Mean inverse distances in the exact ground state of masses 3, 1 and ∞ and charges −3/4, −1 and 3

In the 3D continuum (ħ = 1), three particles with masses 3, 1 and ∞ and charges −3/4, −1 and 3 have
H = p₁²/6 + p₂²/2 + 3/(4r₁₂) − 9/(4r₁₃) − 3/r₂₃.
E is the bottom of the spectrum, with particle 3 fixed. Bound ⟨1/r₁₂⟩ and ⟨1/r₂₃⟩ in the ground state.

Final and intermediate bounds are rounded outwards (lower ones down, upper ones up), with their coefficients rounded in the safe direction. Percentages come from the printed numbers.

1. A trial state. Any state's mean energy bounds E from above. Put r₁₂ = x + y, r₁₃ = x + z, r₂₃ = y + z, with volume r₁₂r₁₃r₂₃ dx dy dz. For the weight exp(−αx − βy − γz), let Π = αβγ. In units of 1/Π³, the overlap (the integral of 1) is 2(α + β + γ)(αβ + αγ + βγ) − 4Π, and the integral of 1/r₁₂ is 2α²β² + (α + β + γ)Π. By parts, ψ = e^(−F) has ⟨p²⟩ = ⟨∇²F⟩/2. Take ψ = exp(r₁₂/2 − 7r₁₃ − 3r₂₃).
ψ² has (α, β, γ) = (13, 5, 20), Π = 1300 and overlap 2·38·425 − 4·1300 = 27100. 1/r₁₂ gives 2·65² + 49400 = 57850, 1/r₁₃ gives 2·260² + 49400 = 184600 and 1/r₂₃ gives 2·100² + 49400 = 69400.
Then p₁² gives −(1/2)·57850 + 7·184600 = 1263275 and p₂² gives −(1/2)·57850 + 3·69400 = 179275. The kinetic energy is (1/6)·1263275 + (1/2)·179275 = 900550/3 and the net attraction is −(3/4)·57850 + (9/4)·184600 + 3·69400 = 1160325/2.
Multiplying the exponents by λ gives ⟨H⟩ ≤ 11.0769λ² − 21.4082λ. At λ ≈ 0.9663, E ≤ −21.4082²/(4·11.0769) ≤ −10.343. That's below the threshold −243/32, so a ground state exists.

2. Bazley's bound. Without 3/(4r₁₂) the ground state is exp(−27r₁₃/4 − 3r₂₃), at −243/32 − 9/2 = −387/32, and the next level is 27/8 higher. The bare ground state has ⟨r₁₂⟩ = 3/(27/2) + 3/6 − (3·(27/4)² + 7·(27/4)·3 + 3·3²)/(2·(39/4)³) ≤ 0.5575, so by Cauchy–Schwarz 3/(4r₁₂) is at least (3/4)/0.5575 times its projector. That lifts this one state and leaves the next level where it is.
E ≥ −387/32 + min((3/4)/0.5575, 27/8) ≥ −10.749.

3. Varying the repulsion. The ground state is a trial state for H + s/r₁₂, so a lower bound L on that gives s⟨1/r₁₂⟩ ≥ L + 10.343.
s = −0.75: L = −387/32 ≥ −12.094, so ⟨1/r₁₂⟩ ≤ 2.34.
s = −0.375: L = −387/32 + min((3/8)/0.5575, 27/8) ≥ −11.422, so ⟨1/r₁₂⟩ ≤ 2.88.
s = 0.55: L = −387/32 + min(1.3/0.5575, 27/8) ≥ −9.762, so ⟨1/r₁₂⟩ ≥ 1.05.
s = 1.05: L = −387/32 + min(1.8/0.5575, 27/8) ≥ −8.866, so ⟨1/r₁₂⟩ ≥ 1.40.
s = 1.95: L = −387/32 + min(2.7/0.5575, 27/8) ≥ −8.719, so ⟨1/r₁₂⟩ ≥ 0.832.

4. Varying particle 2's attraction. The same works for H + s/r₂₃. For 1s exponents a and b, ⟨r₁₂⟩ = 3/(2a) + 3/(2b) − (3a² + 7ab + 3b²)/(2(a + b)³).
s = −2: the exponent becomes 5 and ⟨r₁₂⟩ ≤ 0.3842; L = −243/32 − 5²/2 + min((3/4)/0.3842, 5.6953125) ≥ −18.142, so ⟨1/r₂₃⟩ ≤ 3.90.
s = −0.9: the exponent becomes 3.9 and ⟨r₁₂⟩ ≤ 0.4551; L = −243/32 − 3.9²/2 + min((3/4)/0.4551, 5.6953125) ≥ −13.551, so ⟨1/r₂₃⟩ ≤ 3.57.
s = 0.9: the exponent becomes 2.1 and ⟨r₁₂⟩ ≤ 0.7568; L = −243/32 − 2.1²/2 + min((3/4)/0.7568, 1.65375) ≥ −8.808, so ⟨1/r₂₃⟩ ≥ 1.70.

5. The virial theorem. The kinetic energy is T = −E ≥ 10.343, and dilating the bare bound −387/32 limits the attraction to 2√((387/32)T). The repulsion is the attraction less 2T, and that limit falls for T > 387/128, so ⟨1/r₁₂⟩ ≤ 2(√((387/32)·10.343) − 10.343)/(3/4) ≤ 2.25.

Result: 1.40 ≤ ⟨1/r₁₂⟩ ≤ 2.25 and 1.70 ≤ ⟨1/r₂₃⟩ ≤ 3.57. The trial state has 2.06 and 2.47, and the widths are 41.3% and 75.7% of those, against 3.9% for the energy. A large basis gives 2.09 and 2.49 (uncertified).

Second case. Three particles with masses 3, 1 and ∞ and charges −3/2, −1 and 3 have
H = p₁²/6 + p₂²/2 + 3/(2r₁₂) − 9/(2r₁₃) − 3/r₂₃.

1. A trial state. Take ψ = exp(−4r₁₃ − r₂₃/2).
ψ² has (α, β, γ) = (8, 1, 9), Π = 72 and overlap 2·18·89 − 4·72 = 2916. 1/r₁₂ gives 2·8² + 1296 = 1424, 1/r₁₃ gives 2·72² + 1296 = 11664 and 1/r₂₃ gives 2·9² + 1296 = 1458.
Then p₁² gives 4·11664 = 46656 and p₂² gives (1/2)·1458 = 729. The kinetic energy is (1/6)·46656 + (1/2)·729 = 16281/2 and the net attraction is −(3/2)·1424 + (9/2)·11664 + 3·1458 = 54726.
Multiplying the exponents by λ gives ⟨H⟩ ≤ 2.79167λ² − 18.7674λ. At λ ≈ 3.361, E ≤ −18.7674²/(4·2.79167) ≤ −31.541. That's below the threshold −243/8, so a ground state exists.

2. Bazley's bound. Without 3/(2r₁₂) the ground state is exp(−27r₁₃/2 − 3r₂₃), at −243/8 − 9/2 = −279/8, and the next level is 27/8 higher. The bare ground state has ⟨r₁₂⟩ = 3/27 + 3/6 − (3·(27/2)² + 7·(27/2)·3 + 3·3²)/(2·(33/2)³) ≤ 0.5157, so by Cauchy–Schwarz 3/(2r₁₂) is at least (3/2)/0.5157 times its projector.
E ≥ −279/8 + min((3/2)/0.5157, 27/8) ≥ −31.967.

3. Varying the repulsion. The ground state is a trial state for H + s/r₁₂, so a lower bound L on that gives s⟨1/r₁₂⟩ ≥ L + 31.541.
s = −1.5: L = −279/8 = −34.875, so ⟨1/r₁₂⟩ ≤ 2.23.
s = −0.75: L = −279/8 + min((3/4)/0.5157, 27/8) ≥ −33.421, so ⟨1/r₁₂⟩ ≤ 2.51.
s = 0.1: L = −279/8 + min(1.6/0.5157, 27/8) ≥ −31.773, so ⟨1/r₁₂⟩ ≥ −2.32.
s = 0.2: L = −279/8 + min(1.7/0.5157, 27/8) ≥ −31.579, so ⟨1/r₁₂⟩ ≥ −0.19.
s = 1: L = −279/8 + min(2.5/0.5157, 27/8) = −31.5, so ⟨1/r₁₂⟩ ≥ 0.041.

4. Varying particle 2's attraction. The same works for H + s/r₂₃.
s = −2: the exponent becomes 5 and ⟨r₁₂⟩ ≤ 0.3247; L = −243/8 − 5²/2 + min((3/2)/0.3247, 9.375) ≥ −38.256, so ⟨1/r₂₃⟩ ≤ 3.36.
s = −0.9: the exponent becomes 3.9 and ⟨r₁₂⟩ ≤ 0.4046; L = −243/8 − 3.9²/2 + min((3/2)/0.4046, 5.70375) ≥ −34.273, so ⟨1/r₂₃⟩ ≤ 3.04.
s = 0.9: the exponent becomes 2.1 and ⟨r₁₂⟩ ≤ 0.7256; L = −243/8 − 2.1²/2 + min((3/2)/0.7256, 1.65375) ≥ −30.927, so ⟨1/r₂₃⟩ ≥ 0.682.

5. The virial theorem. The kinetic energy is T = −E ≥ 31.541, and dilating the bare bound −279/8 limits the attraction to 2√((279/8)T). The repulsion is the attraction less 2T, and that limit falls for T > 279/32, so ⟨1/r₁₂⟩ ≤ 2(√((279/8)·31.541) − 31.541)/(3/2) ≤ 2.17.

Result: 0.041 ≤ ⟨1/r₁₂⟩ ≤ 2.17 and 0.682 ≤ ⟨1/r₂₃⟩ ≤ 3.04. The trial state has 1.64 and 1.68, and the widths are 130% and 140% of those, against 1.4% for the energy. A large basis gives 1.55 and 1.61 (uncertified).